Combining N-representability conditions on a budget: H₆⁻ on a square lattice with spacing 1.90 Å

H₆⁻, on the sites (0,1), (1,1), (1,2), (2,1), (3,0), (3,1) of a square lattice with spacing 1.90 Å. We keep all 7 electrons, in 6 atom-centred combinations of ROHF/6-31G orbitals of the doublet. They are 1 = s(H1), 2 = s(H2), 3 = s(H3), 4 = s(H4), 5 = s(H5), 6 = s(H6).

H = Σ h_pq E_pq + ½ Σ (pq|rs)(E_pq E_rs − δ_qr E_ps), where E_pq = a_p†a_q + b_p†b_q, and a and b annihilate up and down electrons. Our bounds are for this finite model, defined by these rounded integrals, with h_pq = h_qp, (pq|rs) = (qp|rs) = (rs|pq) and all others zero. Repulsion integrals under 2 were replaced by their mean field. All energies are in millihartree.
h11 = −1269, h22 = −1550, h33 = −1372, h44 = −1551, h55 = −1261, h66 = −1376, h12 = −54, h13 = −14, h14 = 2, h15 = 2, h16 = −2, h23 = −66, h24 = −56, h26 = 7, h34 = −14, h35 = −1, h36 = 1, h45 = −18, h46 = −61, h56 = −64
(11|11) = 599, (11|22) = 276, (11|33) = 194, (11|44) = 143, (11|55) = 89, (11|66) = 93, (22|22) = 669, (22|33) = 266, (22|44) = 276, (22|55) = 125, (22|66) = 139, (33|33) = 635, (33|44) = 195, (33|55) = 98, (33|66) = 124, (44|44) = 622, (44|55) = 195, (44|66) = 271, (55|55) = 618, (55|66) = 276, (66|66) = 656
(12|12) = 6, (23|23) = 3, (24|24) = 5, (46|46) = 5, (56|56) = 6
(11|12) = −9, (11|13) = 2, (11|14) = 9, (11|15) = −6, (11|16) = 2, (11|23) = 2, (11|24) = −8, (11|25) = 3, (22|12) = −17, (22|13) = 2, (22|14) = 2, (22|23) = −2, (22|24) = −15, (22|25) = 5, (22|26) = 2, (22|34) = 2, (22|45) = −2, (22|46) = −4, (33|23) = −3, (44|12) = −8, (44|14) = 10, (44|16) = −2, (44|23) = 2, (44|24) = −8, (44|25) = −2, (44|45) = 6, (44|46) = −8, (55|12) = −2, (55|15) = −5, (55|16) = 2, (55|25) = 3, (55|45) = 6, (55|56) = −12, (66|12) = −2, (66|16) = 3, (66|24) = −3, (66|26) = 2, (66|45) = 6, (66|46) = −11, (66|56) = −17

What is the best lower bound on the energy E of the lowest doublet that we can find, if the conditions that we add to P, Q and G may cost 1000 in all? The variational 2-RDM (two-electron reduced density matrix) lower bound, or bootstrap, is a semidefinite program. Its unknowns are the one- and two-body moments (expectation values), and it minimizes ⟨H⟩ under conditions that the true state meets. The moments that it finds, the minimizer, need not be those of any state. They can be taken real, and averaged over spin rotations. For an open shell, averaging over rotations makes the program smaller but the bound weaker. We start with the sum rules ⟨N⟩ = 7, ⟨E_pq N⟩ = 7⟨E_pq⟩ and ⟨S²⟩ = ¾, and with ⟨O†O⟩ ≥ 0 for every O that removes two electrons (the P condition), adds two (Q) or moves one (G).

For orbital 1, say, n1 = E11, q1 = n1 − 1, S1 is its spin, and s1 projects on single occupation. A configuration lists the number of electrons in each orbital. The upper bound comes from a trial state, here the lowest doublet eigenvector, at −5787.920. Its main configurations, with their weights rounded down, are 111211 19.9%, 211111 18.6%, 121111 13.0%, 111112 8.4%, 111121 7.1%, 201211 6.6%. Numbers are computed in floating point unless they are called proved. Proved bounds are rounded outwards. Unproved energies and gains can be off by 1 in their last digit, as we round them so that they add up. Working uses the printed numbers, an expectation value given without working uses the unrounded moments, and a 0 may be a small number rounded.

P, Q and G give −5818.579, which leaves a gap of 30.659. We show a few of the moments, rounded, in units of 10⁻³. We mostly pick ones that differ a lot from the trial state's, or that a test below depends on.
moment | meaning | trial state | minimizer
q5 | excess electrons in s(H5) | 142 | 178
q6 | excess electrons in s(H6) | 82 | 138
s4 | s(H4) singly occupied | 600 | 722
S2·S3 | spin correlation of s(H2) and s(H3) | −57 | −179
S3·S5 | spin correlation of s(H3) and s(H5) | 0 | 53
E32 | an electron from s(H2) to s(H3) | 240 | 323
E62 | an electron from s(H2) to s(H6) | −35 | −63
Against the trial state, the minimizer changes the terms of H that move no electrons by −49.32. Among the others, it saves most on moving an electron from s(H2) to s(H3) (−11.16).

Erdahl's T1 condition is ⟨O†O + OO†⟩ ≥ 0 for any sum O of products of three annihilators. The three-body terms cancel. T2 is like T1, but for products of a creator followed by two annihilators. The negative eigenvalues of the whole T1 matrix, over spin orbitals, add up to −1046 in those units, with most weight on products of the orbitals 124 (7%), 456 (5%), 566 (4%) and 233 (4%). Those of T2 add up to −4853, led by 4†12 (3%), 1†24 (2%), 2†12 (2%) and 2†24 (2%).

To find the numbered tests, we scan thousands of simple inequalities at the minimizer, and pick a few that it breaks, favouring short ones with a large estimated gain.

(1) X = q4 + q5 + q6, the electrons in s(H4), s(H5) and s(H6) less 3, takes integer values, so X² ≥ X.
⟨X⟩ = ⟨q4 + q5 + q6⟩ = 216 + 178 + 138 = 532
⟨X²⟩ = ⟨3 − s4 − s5 − s6 + 2 q4q5 + 2 q4q6 + 2 q5q6⟩ = 3000 − 722 − 784 − 756 + 2(14) + 2(−64) + 2(−98) = 442
⟨½X(X − 1)⟩ = ½(442) − ½(532) = −45, which is impossible. The trial state gives 13.2.

(2) X = q5 + q6, the electrons in s(H5) and s(H6) less 2, takes integer values, so X² ≥ X.
⟨X⟩ = ⟨q5 + q6⟩ = 178 + 138 = 316
⟨X²⟩ = ⟨2 − s5 − s6 + 2 q5q6⟩ = 2000 − 784 − 756 + 2(−98) = 264
⟨½X(X − 1)⟩ = ½(264) − ½(316) = −26, which is impossible. The trial state gives 12.3. Mixing in 26/38.3 ≈ 68% of the trial state would repair it, so alone it can close at most that much of the gap.

T2′ extends T2 by letting each of its two squares add its own single annihilators, on any of the same orbitals, to O. Braces limit O to some orbitals. Three sets in braces give the orbitals for each of O's three factors. We can ask that a few orbitals have a positive reduced density matrix, with only the electron numbers and spins that the other orbitals can complete. Its higher moments are new unknowns, shared with any other condition on those orbitals.
A condition's cost is its number of Lagrange multipliers: one for an equation or inequality, and r(r + 1)/2 for each spin block with r rows, which makes 2034 for P, Q and G. Its least eigenvalue is that of its matrix at the current minimizer, in the moments' units, with a row for each distinct product of operators. Its gain is the rise in the bound when we add it and solve again. A density matrix has a row for each allowed state. Higher moments are chosen to make the least eigenvalue as large as possible, even where kept conditions share them.
These are the candidates, each tried on its own. Some come from the tests. The others are of types drawn at random, with any orbitals picked from many choices for a large estimated gain, at this minimizer or at the one with another candidate added.
condition | cost | least eigenvalue | gain
(a) (2) alone | 1 | – | 1.516
(b) density matrix of {4,5,6} | 104 | −2.9 | 11.794
(c) density matrix of {1,2,3} | 104 | −3.6 | 7.214
(d) density matrix of {1,4,6} | 104 | −1.7 | 0.968
(e) T1 on {1,2,3,4} | 220 | −41 | 8.504
(f) T2′ on {1,2,3} | 606 | −34 | 1.499
(g) T2 on {1,2,4,6}†{1,2}{1,2,6} | 606 | −25 | 0.978
(h) T2 on {1,2,4,6}†{1,3}{1,2,3} | 606 | −35 | 2.713

Do the gains add? We try some pairs.
conditions | cost | sum of their gains | gain together
(a) and (c) | 105 | 8.730 | 7.936
(a) and (d) | 105 | 2.484 | 3.029
(a) and (f) | 607 | 3.015 | 2.880
(b) and (d) | 208 | 12.762 | 12.759
(b) and (g) | 710 | 12.772 | 12.400
(b) and (h) | 710 | 14.507 | 12.669
(c) and (e) | 324 | 15.718 | 11.184
(c) and (g) | 710 | 8.192 | 7.482
(d) and (f) | 710 | 2.467 | 2.290
(d) and (g) | 710 | 1.946 | 1.450
(e) and (g) | 826 | 9.482 | 8.670
(f) and (h) | 1212 | 4.212 | 2.786
Of these pairs, (c) and (e) overlap most, by 4.534. (a) and (d) help each other most, by 0.545.

These are all the combinations that fit the budget and leave no room for another candidate.
conditions | cost | sum of their gains | gain together
(a), (b), (c), (d) and (e) | 533 | 29.996 | 17.260
(a), (b), (c), (d) and (f) | 919 | 22.991 | 14.420
(a), (b), (c), (d) and (g) | 919 | 22.470 | 14.618
(a), (b), (c), (d) and (h) | 919 | 24.205 | 14.490
(a), (b), (e) and (f) | 931 | 23.313 | 16.376
(a), (b), (e) and (g) | 931 | 22.792 | 16.470
(a), (b), (e) and (h) | 931 | 24.527 | 16.377
(a), (c), (e) and (f) | 931 | 18.733 | 11.492
(a), (c), (e) and (g) | 931 | 18.212 | 11.509
(a), (c), (e) and (h) | 931 | 19.947 | 11.502
(a), (d), (e) and (f) | 931 | 12.487 | 9.805
(a), (d), (e) and (g) | 931 | 11.966 | 9.879
(a), (d), (e) and (h) | 931 | 13.701 | 9.805
We keep (a), (b), (c), (d) and (e). Adding up the separate gains would have made the same choice.

The gap is now 13.399. What is still wrong with the minimizer?
moment | meaning | trial state | minimizer
S2·S3 | spin correlation of s(H2) and s(H3) | −57 | −139
S3·S5 | spin correlation of s(H3) and s(H5) | 0 | 23
S4·S6 | spin correlation of s(H4) and s(H6) | −152 | −193
E32 | an electron from s(H2) to s(H3) | 240 | 291
E64 | an electron from s(H4) to s(H6) | 445 | 478
Against the trial state, the minimizer changes the terms of H that move no electrons by −10.37. Among the others, it saves most on moving an electron from s(H2) to s(H3) (−6.63), then an electron from s(H4) to s(H6) (−5.42).

The negative eigenvalues of T1 add up to −752, led by 456 (7%), 356 (6%), 124 (6%) and 123 (4%). Those of T2 add up to −3278, led by 3†56 (2%), 5†35 (2%), 2†12 (2%) and 2†24 (2%).

Leaving out each addition in turn would lose 0.000, 5.491, 0.353, 0.419 and 2.840. So (2) could now be dropped. For comparison, P, Q and G would leave 7.877 with all of T1 at a cost of 2695, or 4.050 with all of T2′ at a cost of 30201.

For the member of the multiplet with Sz = S, which S₊ annihilates, instead of the average over rotations, P, Q and G alone would cost 5772 and leave an energy gap of 25.930.

For the conditions that we kept, the Lagrange multipliers write H as a constant plus terms with nonnegative expectation values (a sum-of-squares certificate, too long to print). Rounding them and the trial state, checking in exact arithmetic and rounding the result outwards proves −5801.319 ≤ E ≤ −5787.919.
Evaluating the certificate in the trial state shows where the remaining gap is, rounded so as to add up: 0.659 in P, 1.219 in Q, 7.463 in G, 1.498 in the density matrix of {4,5,6}, 0.363 in the density matrix of {1,2,3}, 0.540 in the density matrix of {1,4,6} and 1.657 in T1 on {1,2,3,4}. The other condition has under 0.001.